Bounds on the magnetization curve of the spin-1/2 Heisenberg antiferromagnet on a bond-depleted square lattice, J = (1, 1/2, 2/3, 1/3)

Spins 1/2 sit on an infinite square lattice with 3/10 of its bonds removed. Its 2D cell has five sites (A, B1, B2, C1, C2), and B1(1,0) is B1 shifted by (1,0) cells. Each cell's seven bonds form four symmetry classes:
class 1, J₁ = 1: B1–C2, B2–C1 (making dimers)
class 2, J₂ = 1/2: A–B1(1,0), A–B2(−1,0) (making three-site paths)
class 3, J₃ = 2/3: C1–C2(−1,1) (making dimers)
class 4, J₄ = 1/3: A–B1, A–B2 (making three-site paths)
H = Σ J Sᵢ·Sⱼ − h Σ Sᶻᵢ counts each bond once, with ħ = 1. Bound the ground-state energy per site e at every h ≥ 0, and the field h* at which all spins become polarized.

Decimal bounds and ranges are rounded outwards (lower ends down, upper ends up). Gaps come from the rounded bounds.

Let c₁, c₂, c₃, c₄ be the mean of ⟨S·S⟩ over each class, and m that of ⟨Sᶻ⟩, which by site letter is m = (1/5)m(A) + (2/5)m(B) + (2/5)m(C). Then e = (2/5)c₁ + (1/5)c₂ + (2/15)c₃ + (2/15)c₄ − hm. A piece with total spin T has Tᶻ ≤ T, so any rising line under its levels, plotted against T, is an operator inequality in Tᶻ. Averaged over the piece's symmetry copies, it holds for these means in any state. S₁, S₂, … are a piece's spins as listed, and a sum of spins shares its letter with its quantum number.

The bond B1–C2 has levels −3/4, 1/4 at T = 0, 1, so c₁ ≥ max[−3/4, m(B) + m(C) − 3/4].
The bond A–B1(1,0) likewise gives c₂ ≥ max[−3/4, m(A) + m(B) − 3/4].
The bond C1–C2(−1,1) likewise gives c₃ ≥ max[−3/4, 2m(C) − 3/4].
The bond A–B1 likewise gives c₄ ≥ max[−3/4, m(A) + m(B) − 3/4].
(a) On the three-arm star {B1, A, C2, A(−1,0)}, K = S₂+S₃+S₄ and T = S₁+K give S₁·K = (1/2)T(T+1) − (1/2)K(K+1) − 3/8. Its lowest level for each T is −3/4, −5/4, 3/4 at T = 0, 1, 2, and Tᶻ averages to 2m(A) + m(B) + m(C). So
  c₁ + c₂ + c₄ ≥ max[−5/4, 4m(A) + 2m(B) + 2m(C) − 13/4].
(b) On the two-arm star {C1, B2, C2(−1,1)}, K = S₂+S₃ and T = S₁+K give S₁·K = (1/2)T(T+1) − (1/2)K(K+1) − 3/8. Its lowest level for each T is −1, 1/2 at T = 1/2, 3/2, and Tᶻ averages to m(B) + 2m(C). So
  c₁ + c₃ ≥ max[−1, (3/2)m(B) + 3m(C) − 7/4].
(c) The two-arm star {B1, C2, A(−1,0)} has the levels of (b), and Tᶻ averages to m(A) + m(B) + m(C). So
  c₁ + c₂ ≥ max[−1, (3/2)m(A) + (3/2)m(B) + (3/2)m(C) − 7/4].

Minimizing e under these, with c₁ ≤ 1/4, c₂ ≤ 1/4, c₃ ≤ 1/4, c₄ ≤ 1/4, |m(A)| ≤ 1/2, |m(B)| ≤ 1/2 and |m(C)| ≤ 1/2, gives a broken line:
h | optimal c₁, c₂, c₃, c₄ | optimal m(A), m(B), m(C) | e ≥
0 to 1/3 | −3/4, −1/4, −1/4, −1/4 | 1/2, −1/4, 1/4 | −5/12 − (1/10)h
1/3 to 11/24 | −7/12, −5/12, −5/12, −1/4 | 1/3, 0, 1/6 | −73/180 − (2/15)h
11/24 to 41/24 | −9/16, −11/32, −7/16, −11/32 | 3/8, 1/32, 5/32 | −191/480 − (3/20)h
41/24 to 16/9 | −3/20, −11/20, 1/4, −11/20 | 1/10, 1/10, 1/2 | −21/100 − (13/50)h
above 16/9 | 1/4, 1/4, 1/4, 1/4 | 1/2, 1/2, 1/2 | 13/60 − (1/2)h
As e is concave in h, and its slope is at least −1/2, only the corners need proof, each by a positive combination of the inequalities:
  h = 0: e = (1/15)c₁ + (2/15)(c₁ + c₂ + c₄) + (2/15)(c₁ + c₃) + (1/15)(c₁ + c₂) ≥ −1/20 − 1/6 − 2/15 − 1/15 = −5/12
  h = 1/3: e = (1/15)(c₁ − m(B) − m(C)) + (2/15)(c₁ + c₂ + c₄) + (2/15)(c₁ + c₃) + (1/45)(c₁ + c₂) + (1/45)(2c₁ + 2c₂ − 3m(A) − 3m(B) − 3m(C)) ≥ −1/20 − 1/6 − 2/15 − 1/45 − 7/90 = −9/20
  h = 11/24: e = (11/120)(c₁ − m(B) − m(C)) + (1/60)(c₂ − m(A) − m(B)) + (1/120)(c₃ − 2m(C)) + (2/15)(c₁ + c₂ + c₄) + (1/8)(c₁ + c₃) + (1/40)(2c₁ + 2c₂ − 3m(A) − 3m(B) − 3m(C)) ≥ −11/160 − 1/80 − 1/160 − 1/6 − 1/8 − 7/80 = −7/15
  h = 41/24: e = (41/120)(c₁ − m(B) − m(C)) + (17/120)(c₂ − m(A) − m(B)) + (2/15)(c₃ − 2m(C)) + (1/8)(c₄ − m(A) − m(B)) + (1/120)(c₁ + c₂ + c₄) + (1/40)(2c₁ + 2c₂ − 3m(A) − 3m(B) − 3m(C)) ≥ −41/160 − 17/160 − 1/10 − 3/32 − 1/96 − 7/80 = −157/240
  h = 16/9: e = (1/45)(−m(C)) + (16/45)(c₁ − m(B) − m(C)) + (7/45)(c₂ − m(A) − m(B)) + (2/15)(c₃ − 2m(C)) + (2/15)(c₄ − m(A) − m(B)) + (1/45)(2c₁ + 2c₂ − 3m(A) − 3m(B) − 3m(C)) ≥ −1/90 − 4/15 − 7/60 − 1/10 − 1/10 − 7/90 = −121/180

Trial states give upper bounds. In the cone state the spins have azimuth 0° at A, 180° at B1, 180° at B2, 0° at C1, 0° at C2, advancing by 0° and 180° per cell along the axes, and one polar angle θ. So e ≤ −(13/60) sin²θ + (13/60) cos²θ − (1/2)h cos θ, which is least at cos θ = (15/26)h, up to 1.
State 1 has each class-1 bond at its lowest level with T = Tᶻ = 0, and the other spins up: c₁ = −3/4, c₂ = 0, c₃ = 0, c₄ = 0 and m = 1/10, so e ≤ −3/10 − (1/10)h.
State 2 has all spins up: c₁ = 1/4, c₂ = 1/4, c₃ = 1/4, c₄ = 1/4 and m = 1/2, so e ≤ 13/60 − (1/2)h.

The pieces are added one at a time below. Gaps are relative to 0.300, the size of the trial energy at h = 0. The last column is what the inequalities allow once e is at most the trial energy, before that is rounded.
h | e ≥ from bonds | with (a) | with (b) | with (c) | e ≤ | gap | m over its saturated value
0 | −0.650 | −0.517 | −0.450 | −0.417 | −0.300 (state 1) | 39% | ≤ 0.42
0.5 | −0.650 | −0.534 | −0.484 | −0.473 | −0.350 (state 1) | 41% | ≤ 0.51
1 | −0.650 | −0.584 | −0.550 | −0.548 | −0.400 (state 1) | 49% | ≤ 0.70
1.5 | −0.667 | −0.634 | −0.625 | −0.623 | −0.541 (cone) | 27% | 0.16 to 0.95

Above h = 16/9 the lower bound equals the polarized state's energy, so h* ≤ 16/9. The cone is lower than that state up to h = 26/15. Small tilts εu, with u = −6, 7, 7, −6, −6 on A, B1, B2, C1, C2 and reversed with each step along the second axis, do better. As Σ(uᵢ − uⱼ)² is 338, 338, 144 and 338 by class, they change a cell's energy by ε²/2 times hΣSᵢuᵢ² − ΣJSᵢSⱼ(uᵢ − uⱼ)² = 103h − 2147/12, which is negative for h < 2147/1236. So 1.737 ≤ h* ≤ 1.778.